An electron and a repulsive charge in a disc with a magnetic field: Temple and Lehmann bounds

In effective atomic units, H = ½(−i∇ + A)² + 1/r acts in the 2D continuum region r < 8, with ψ = 0 at r = 8. The vector potential A_φ = 0.05r describes a uniform field B = 0.1. States go as e^(imφ). Enclose E, the lowest level with m = −2. Levels are counted within that sector.

Bounds, including intermediate ones, are rounded outwards (lower ones down, upper ones up). Gaps and percentages come from the printed numbers.

If E < ρ ≤ E₂, the second level, then (H − E)(H − ρ) ≥ 0. That gives Temple's E ≥ ⟨H⟩ − variance/(ρ − ⟨H⟩) whenever ⟨H⟩ < ρ. Here ½(m/r + A_φ)² = 2/r² − 0.1 + 0.00125r². Since 1/r − 0.1 + 0.00125r² ≥ 0.103, and the second level without it is at least 0.5535, E₂ ≥ 0.6565. Rounding down, take ρ = 0.65.

Put r = 8x and write the radial function as r² f(x). On 0 < x < 1,
  Hf = [−25x f″ − 125f′ + (400 − 320x + 256x³)f]/(3200x).
The measure is x⁵ dx, and f needs f(1) = 0. The first three basis functions are
  f₁ = 1 − x,  Hf₁ = (21/128)/x − 9/40 + (1/10)x + (2/25)x² − (2/25)x³
  f₂ = x − x²,  Hf₂ = −(5/128)/x + 7/32 − (9/40)x + (1/10)x² + (2/25)x³ − (2/25)x⁴
  f₃ = x² − x³,  Hf₃ = −3/32 + (37/128)x − (9/40)x² + (1/10)x³ + (2/25)x⁴ − (2/25)x⁵
i, j | ⟨fᵢ, fⱼ⟩ | ⟨fᵢ, Hfⱼ⟩ | ⟨Hfᵢ, Hfⱼ⟩
1, 1 | 1/168 | 4273/2016000 | ≈8.47404295e-4
1, 2 | 1/252 | 31909/22176000 | 5217987/8200192000
2, 2 | 1/360 | 6007/5544000 | ≈5.88635998e-4
1, 3 | 1/360 | 13141/12672000 | ≈5.30086813e-4
2, 3 | 1/495 | 194417/230630400 | ≈5.54569455e-4
3, 3 | 1/660 | 20039/28828800 | ≈5.64860269e-4

Alone, f₁ has ⟨H⟩ = 4273/12000 ≈ 0.3561 and variance 0.01557. Subtracting 0.01557/0.2939 ≈ 0.0530 gives E ≥ 0.3031.
The 2×2 secular equation ε² − 1.16502ε + 0.287200 ≈ 0 has roots 0.35422 and 0.81081 (rounded up), so E ≤ 0.35422. Lehmann's vector, which maximizes the Temple bound, is near
  f = 3f₁ − 2f₂ = 3 − 5x + 2x²,
  Hf = (73/128)/x − 89/80 + (3/4)x + (1/25)x² − (2/5)x³ + (4/25)x⁴,
with ⟨H⟩ = 136231/378400 ≈ 0.3600 and variance 0.007831. Subtracting 0.007831/0.29 ≈ 0.0270 gives E ≥ 0.3330.
The 3×3 secular equation ε³ − 2.663111ε² + 2.005465ε − 0.4176348 ≈ 0 has roots 0.34820, 0.78291 and 1.5321 (rounded up), so E ≤ 0.34820. Lehmann's vector is near
  f = f₁ + 13f₂ − 11f₃ = 1 + 12x − 24x² + 11x³,
  Hf = −(11/32)/x + 73/20 − (3843/640)x + (771/200)x² − (7/50)x³ − (48/25)x⁴ + (22/25)x⁵,
with ⟨H⟩ ≈ 0.348292 and variance 2.268e-4. Subtracting 2.268e-4/0.3017 ≈ 0.000752 gives E ≥ 0.347540.

More polynomials close the gap, which is given relative to Δ = E₂ − E ≈ 0.397:
functions | Ritz upper | Temple with Ritz's vector | Lehmann lower | gap/Δ | seconds
1 | 0.357 | 0.303 | 0.303 | 0.14 | 0.002
2 | 0.355 | 0.321 | 0.333 | 0.055 | 0.002
3 | 0.34820 | 0.34662 | 0.34757 | 0.0016 | 0.003
4 | 0.34819 | 0.34726 | 0.34775 | 0.0011 | 0.004
6 | 0.3481282 | 0.3481211 | 0.3481249 | 8.3e-6 | 0.008
8 | 0.3481280215 | 0.3481279998 | 0.3481280124 | 2.3e-8 | 0.01

The lower bound that each floor gives, with three functions (the last is min Hψ/ψ for a polynomial with one node):
floor | ρ | Lehmann
potential's minimum | 0.6565 | 0.347595
local energy | 0.744 | 0.347767
At ρ = 0.65, raising the lower bound from 0.34757 to 0.3481280124 closes 89% of the 3-function gap.

The sector's lowest level of H + g/r is concave in g, with slope ⟨1/r⟩. Local-energy bounds put it above 0.36820 at g = 0.1, above 0.32790 at g = −0.1 and below 0.34813 at g = 0. The two chords give 0.2007 ≤ ⟨1/r⟩ ≤ 0.2023.